Ground-state bootstrap of a triangle of quartic oscillators with a tail

On the whole of ℝ⁴, with ħ = 1, H = ½(p_x² + p_y² + p_z² + p_w²) + V and
  V = (x² + y² + z² + w²) + 0.1(x⁴ + y⁴ + z⁴ + w⁴) − (xy + xz + yz) + 0.25(z − w)⁴.
Bound the ground energy E₀ on both sides.

Bounds, including derived ones, are rounded outwards (lower ones down, upper ones up). Widths and growth factors come from the printed numbers, and keep two significant digits.

Expanded, V = 0.1x⁴ + 0.1y⁴ + 0.35z⁴ − z³w + 1.5z²w² − zw³ + 0.35w⁴ + x² − xy − xz + y² − yz + z² + w². The ground state is invariant under (x, y, z, w) → (−x, −y, −z, −w) and (x, y) → (y, x). The partial derivatives of V are
  V_x = 0.4x³ + 2x − y − z
  V_y = 0.4y³ − x + 2y − z
  V_z = 1.4z³ − 3z²w + 3zw² − w³ − x − y + 2z
  V_w = −z³ + 3z²w − 3zw² + 1.4w³ + 2w
Stationarity, ⟨[H, O]⟩ = 0, gives
  O = xp_x: ⟨p_x²⟩ = 0.4⟨x⁴⟩ + 2⟨x²⟩ − ⟨xy⟩ − ⟨xz⟩
  O = zp_z: ⟨p_z²⟩ = 1.4⟨z⁴⟩ − 3⟨z³w⟩ + 3⟨z²w²⟩ − ⟨zw³⟩ − ⟨xz⟩ − ⟨yz⟩ + 2⟨z²⟩
  O = wp_w: ⟨p_w²⟩ = −⟨z³w⟩ + 3⟨z²w²⟩ − 3⟨zw³⟩ + 1.4⟨w⁴⟩ + 2⟨w²⟩
  O = xp_z − zp_x: −0.4⟨x³z⟩ + 1.4⟨xz³⟩ − 3⟨xz²w⟩ + 3⟨xzw²⟩ − ⟨xw³⟩ − ⟨x²⟩ − ⟨xy⟩ + ⟨yz⟩ + ⟨z²⟩ = 0
  O = xp_w − wp_x: −0.4⟨x³w⟩ − ⟨xz³⟩ + 3⟨xz²w⟩ − 3⟨xzw²⟩ + 1.4⟨xw³⟩ + ⟨yw⟩ + ⟨zw⟩ = 0
  O = yp_z − zp_y: −0.4⟨y³z⟩ + 1.4⟨yz³⟩ − 3⟨yz²w⟩ + 3⟨yzw²⟩ − ⟨yw³⟩ − ⟨xy⟩ + ⟨xz⟩ − ⟨y²⟩ + ⟨z²⟩ = 0
So E₀ = ⟨ε⟩, with ε = 0.3x⁴ + 0.3y⁴ + 1.05z⁴ − 3z³w + 4.5z²w² − 3zw³ + 1.05w⁴ + 2x² − 2xy − 2xz + 2y² − 2yz + 2z² + 2w².

Every state has ⟨O†O⟩ ≥ 0, and the ground state also has ⟨O†[H, O]⟩ ≥ 0, as O cannot lower its energy. For O = ∂_x + W, with a polynomial W, these are ⟨P⟩ ≥ 0 and ⟨N⟩ ≥ 0, where
  P = xV_x + W² − W_x, N = ½V_xx − 2WV_x + 0.5|∇W|², and likewise in the other variables.

From below:
  O = ∂_x + 1.3x − 0.42y − 0.39z − 0.03w: P₁ = 0.4x⁴ + 3.69x² − 2.092xy − 2.014xz − 0.078xw + 0.1764y² + 0.3276yz + 0.0252yw + 0.1521z² + 0.0234zw + 0.0009w² − 1.3
  O = ∂_y − 0.42x + 1.3y − 0.39z − 0.03w: P₂ = 0.4y⁴ + 0.1764x² − 2.092xy + 0.3276xz + 0.0252xw + 3.69y² − 2.014yz − 0.078yw + 0.1521z² + 0.0234zw + 0.0009w² − 1.3
  O = ∂_z − 0.39x − 0.39y + 1.6z − 0.19w: P₃ = 1.4z⁴ − 3z³w + 3z²w² − zw³ + 0.1521x² + 0.3042xy − 2.248xz + 0.1482xw + 0.1521y² − 2.248yz + 0.1482yw + 4.56z² − 0.608zw + 0.0361w² − 1.6
  O = ∂_w − 0.03x − 0.03y − 0.19z + 1.7w: P₄ = −z³w + 3z²w² − 3zw³ + 1.4w⁴ + 0.0009x² + 0.0018xy + 0.0114xz − 0.102xw + 0.0009y² + 0.0114yz − 0.102yw + 0.0361z² − 0.646zw + 4.89w² − 1.7
  ε − 0.5P₁ − 0.5P₂ − 0.5P₃ − 0.5P₄ = 0.1x⁴ + 0.1y⁴ + 0.35z⁴ − z³w + 1.5z²w² − zw³ + 0.35w⁴ − 0.0097x² − 0.061xy − 0.0385xz + 0.0033xw − 0.0097y² − 0.0385yz + 0.0033yw − 0.45015z² + 0.6036zw − 0.46395w² + 2.95
This is 2.74 plus a sum of squares, whose exact Gram matrix has size 11.
Hence E₀ ≥ 2.74.

From above:
  O = ∂_x + 1.73x + 0.091y − 0.058z + 0.017w: N₅ = −1.384x⁴ − 0.0728x³y + 0.0464x³z − 0.0136x³w − 6.32x² + 3.096xy + 3.692xz − 0.068xw + 0.182y² + 0.066yz + 0.034yw − 0.116z² + 0.034zw + 2.502417
  O = ∂_y + 0.091x + 1.73y − 0.058z + 0.017w: N₆ = −0.0728xy³ − 1.384y⁴ + 0.0464y³z − 0.0136y³w + 0.182x² + 3.096xy + 0.066xz + 0.034xw − 6.32y² + 3.692yz − 0.068yw − 0.116z² + 0.034zw + 2.502417
  O = ∂_z − 0.058x − 0.058y + 2.26z − 0.151w: N₇ = 0.1624xz³ − 0.348xz²w + 0.348xzw² − 0.116xw³ + 0.1624yz³ − 0.348yz²w + 0.348yzw² − 0.116yw³ − 6.328z⁴ + 13.9828z³w − 14.466z²w² + 5.426zw³ − 0.302w⁴ − 0.116x² − 0.232xy + 4.752xz − 0.302xw − 0.116y² + 4.752yz − 0.302yw − 6.94z² − 2.396zw + 1.5w² + 3.5685645
  O = ∂_w + 0.017x + 0.017y − 0.151z + 2.17w: N₈ = 0.034xz³ − 0.102xz²w + 0.102xzw² − 0.0476xw³ + 0.034yz³ − 0.102yz²w + 0.102yzw² − 0.0476yw³ − 0.302z⁴ + 5.246z³w − 13.926z²w² + 13.4428zw³ − 6.076w⁴ − 0.068xw − 0.068yw + 1.5z² − 2.396zw − 6.58w² + 3.3661395
  −ε − 0.31N₅ − 0.31N₆ − 0.24N₇ − 0.24N₈ = 0.12904x⁴ + 0.022568x³y − 0.014384x³z + 0.004216x³w + 0.022568xy³ − 0.047136xz³ + 0.108xz²w − 0.108xzw² + 0.039264xw³ + 0.12904y⁴ − 0.014384y³z + 0.004216y³w − 0.047136yz³ + 0.108yz²w − 0.108yzw² + 0.039264yw³ + 0.5412z⁴ − 1.614912z³w + 2.31408z²w² − 1.528512zw³ + 0.48072w⁴ − 0.06938x² + 0.13616xy − 0.30546xz + 0.09934xw − 0.06938y² − 0.30546yz + 0.09934yw − 0.62248z² + 1.129zw − 0.7808w² − 3.2158275
This is −3.78 plus a sum of squares, whose exact Gram matrix has size 11.
Hence E₀ ≤ 3.78.

Give weight 1 to x, y, z and w and weight 2 to each momentum. Both conditions, for all O up to a total weight, and stationarity, for products of two such O, form a semidefinite program in the moments. Its least and greatest ⟨H⟩ bound E₀, and its duals are checked exactly. The width between the bounds is relative to the zero-point energy, E₀ − min V ≈ 3.04.

constraints | free moments | lower | upper | width | seconds
⟨V⟩ with position moments only | 29 | −0.0001 | none | — | 0.03
weight 2, without ⟨O†[H, O]⟩ ≥ 0 | 26 | 2.81 | none | — | 0.04
weight 2 (19 operators) | 26 | 2.81 | 3.39 | 0.19 | 0.06
weight 3 (55 operators) | 88 | 3.0342 | 3.050 | 0.0052 | 0.6
weight 4 (140 operators) | 228 | 3.0352604 | 3.035332 | 2.4×10⁻⁵ | 18

Trial states give E₀ ≤ 3.204 (Hartree product) and E₀ ≤ 3.0352643 (15 oscillator states a variable). The bootstrap's upper bound passes the first at weight 3.

With constraints left out at weight 3, each bound's distance from the opposite end of the best interval, [3.0352604, 3.0352643], grows by the factor in brackets:

restriction | lower | upper
no O above weight 2 mixes variables | 3.009 (×25) | 3.088 (×3.6)
no O above weight 2 mixes three variables | 3.0341 (×1.1) | 3.050 (×1.0)
⟨O†O⟩ only without momenta | 1.85 (×1100) | 3.24 (×14)
⟨O†O⟩ only to weight 2 | 2.81 (×210) | 3.38 (×23)
no O of weight 3 acts on x or y | 2.964 (×67) | 3.16 (×8.5)

The same constraints bound other means. The further columns are uncertified.

mean of | certified at weight 3 | a loose optimum at weight 2, without ⟨O†[H, O]⟩ ≥ 0 | Hartree product state
x² | [0.3929, 0.4002] | 0.4832 | 0.32
z² | [0.3245, 0.3327] | 0.41 | 0.26
w² | [0.2797, 0.2826] | 0.30 | 0.26
xy | [0.1244, 0.1315] | 0.20 | 0 within 10⁻⁴
zw | [0.0668, 0.0707] | 0.054 | 0 within 10⁻⁴
yw | [0.0310, 0.0340] | 0.033 | 0 within 10⁻⁴
x⁴ | [0.451, 0.469] | 0.2335 | 0.31
p_x² | [0.7407, 0.7441] | 0.68 | 0.77

The loose optimum has ⟨x⁴⟩/⟨x²⟩² = 1.00, as if |x| took a single value, while the true ratio is in [2.81, 3.04]. The covariance of x and y is in [0.1244, 0.1315], so they are correlated. The variance of x is at least 0.392, so the dipole sum rule makes its polarizability at least 4 × 0.392² ≥ 0.614.